The dipole moment μ_z of triplet CCO from energy bounds alone

CCO is linear, in the order C–C′–O along z. It has C–C′ = 1.36 Å and C′–O = 1.17 Å. Ĥ is the Coulomb Hamiltonian of 8 electrons (12 more are frozen) in 8 orbitals: 1π⁴ 7σ² 2π² of Hartree–Fock (ROHF) in cc-pVDZ, and the lowest 3 of the 4 virtual combinations closest to the STO-3G space. Its rounded integrals define a finite-basis problem, not the continuum one. Energies are in mEh, with totals counted from E(ROHF) = −150.467 Eh. The spin-averaged Fock levels are 1π −656 (69% on O), 7σ −492 (91% on C), 2π −206 (68% on C), 3π 288 (52% on C′) and 8σ 502 (48% on C′). Percentages are uncertified weights of orbitals on atoms and, below, of vectors in excitations i → a of the ROHF determinant (only the largest are listed).

ψ is the lowest of 604 ³A₂ states (in C₂v), and A is the dipole moment μ_z, Σqz over all charges q, about the centre of nuclear charge (in D). Operators are projected on these states. Enclose ⟨A⟩ in ψ from the concavity of the lowest energy of Ĥ + λA, using a sharp floor under the second level and these trial states, found anew at each λ in fixed orbitals: configuration interaction with at most a given number of unpaired electrons, the seniority. Bounds are rounded outwards. Widths are taken from the printed bounds; other table entries, intermediate steps and diagnostics use unrounded values.

As exceptions, the worked example's bounds on ⟨A⟩, its δ and each λ* come from the printed numbers. The Ritz bound U is rounded up, and Temple's L down.

Shell by shell, ROHF gives −7.950 (frozen electrons) − 4×3.740 (1π) + 2×7.953 (7σ) + 2×4.015 (2π) ≈ 1.03. A's spectrum lies between A₋ = −26.6 and A₊ = 37.1. With ψ as a trial state, the lowest ³A₂ level of Ĥ + λ(A − 1) obeys E₀(λ) ≤ E₀(0) + λ(⟨A⟩ − 1). So ⟨A⟩ is enclosed by a Ritz bound U ≥ E₀(0) and Temple's L = E − σ²/(β − E) ≤ E₀(±λ), where E and σ are a trial state's mean energy and spread. β is the second level (at λ = 0, 77% 1π → 2π) rounded down, and is proved by an untimed Cholesky factorization after lifting the lowest state. λ is in mEh per D.

Seniority 6 (576 functions) has U = −76.64. At λ = 5, L = −75.721 − 16.980²/(152 + 75.721) ≈ −76.99, so ⟨A⟩ ≥ 1 + (−76.99 + 76.64)/5 ≈ 0.9. At λ = −5, L = −80.829 − 14.172²/(129 + 80.829) ≈ −81.79, so ⟨A⟩ ≤ 1 + (−76.64 + 81.79)/5 ≈ 2.1.
λ | E | σ | β | L | ⟨A⟩
−20 | −112.54 | 11.7 | 75 | −113.28 | ≤ 2.9
−10 | −88.23 | 13.0 | 113 | −89.08 | ≤ 2.3
−5 | −80.83 | 14.2 | 129 | −81.79 | ≤ 2.1
−2 | −77.93 | 15.0 | 137 | −78.98 | ≤ 2.2
0 | −76.65 | 15.5 | 142 | −77.75 | –
2 | −75.88 | 16.1 | 146 | −77.06 | ≥ 0.7
5 | −75.72 | 17.0 | 152 | −76.99 | ≥ 0.9
10 | −78.08 | 18.5 | 160 | −79.52 | ≥ 0.7
20 | −92.71 | 21.6 | 160 | −94.55 | ≥ 0.1

Summed over excited states, the uncertified curvature −E₀″(0) is χ = 2×3.35²/407 (61% 2π → 3π) + 2×1.86²/589 (73% 7σ → 8σ) + 2×1.55²/641 (27% 7σ² → 2π 3π) + 2×3.92²/669 (54% 7σ → 8σ) + … ≈ 0.130. If the uncertainty δ = U − L(0) = 1.11 and χ stayed constant, ±λ would give a width of 2δ/λ + χλ, which is least, 1.1, at λ* = √(2.22/0.130) ≈ 4.1. Of the actual 1.2, rounding aside, about 59% comes from curvature, 36% from the errors of L and the rest from the error of U.

For each trial space, trying round λ in a range set by λ*, the excitation gap and A's spread, and with the width in units of 0.482, the distance from ROHF's 1.025 to the uncertified true 1.507:
trial | dimension | ms each | δ | λ* | best λ tried | lower | upper | width
ROHF | 1 | <0.1 | 640 | 99 | ±20 | A₋ | A₊ | 130
seniority 2 | 180 | 1 | 180 | 53 | ±50 | −6 | 12 | 37
seniority 4 | 450 | 6 | 90 | 37 | ±50 | −2.9 | 6.6 | 20
seniority 6 | 576 | 18 | 1.1 | 4.1 | ±5 | 0.9 | 2.1 | 2.5

Every interval contains the ROHF value, 1.03, so the direction of the correlation shift is not decided. ⟨A⟩ is positive, as seniority 6 is the first to prove, so that the C end is the negative one. Of the uncertified shift, 0.482, changes of occupation (chiefly 1π −0.094, 7σ −0.025, 2π +0.012, 3π +0.096 and 8σ +0.011) supply 0.372. The other 0.110 is off-diagonal, A_pq times the density matrix, with its largest terms from 1π–2π (4×2.20×0.0616 ≈ 0.54), 2π–3π (4×3.53×(−0.0226) ≈ −0.32) and 7σ–8σ (2×2.06×(−0.0347) ≈ −0.14).

Varying C′–O, with new orbitals, seniority 6 gives:
C′–O | ROHF value | β − U | δ | λ | lower | upper
1.00 Å | 2.63 | 338 | 0.54 | ±5 | 2.38 | 3.12
1.17 Å | 1.03 | 219 | 1.1 | ±5 | 0.9 | 2.1
1.40 Å | −0.84 | 108 | 3.7 | ±5 | −0.9 | 1.6
1.60 Å | −1.99 | 60 | 10 | ±10 | −2.7 | 1.7
1.90 Å | −2.12 | 18 | 13 | ±10 | −2.2 | 3.5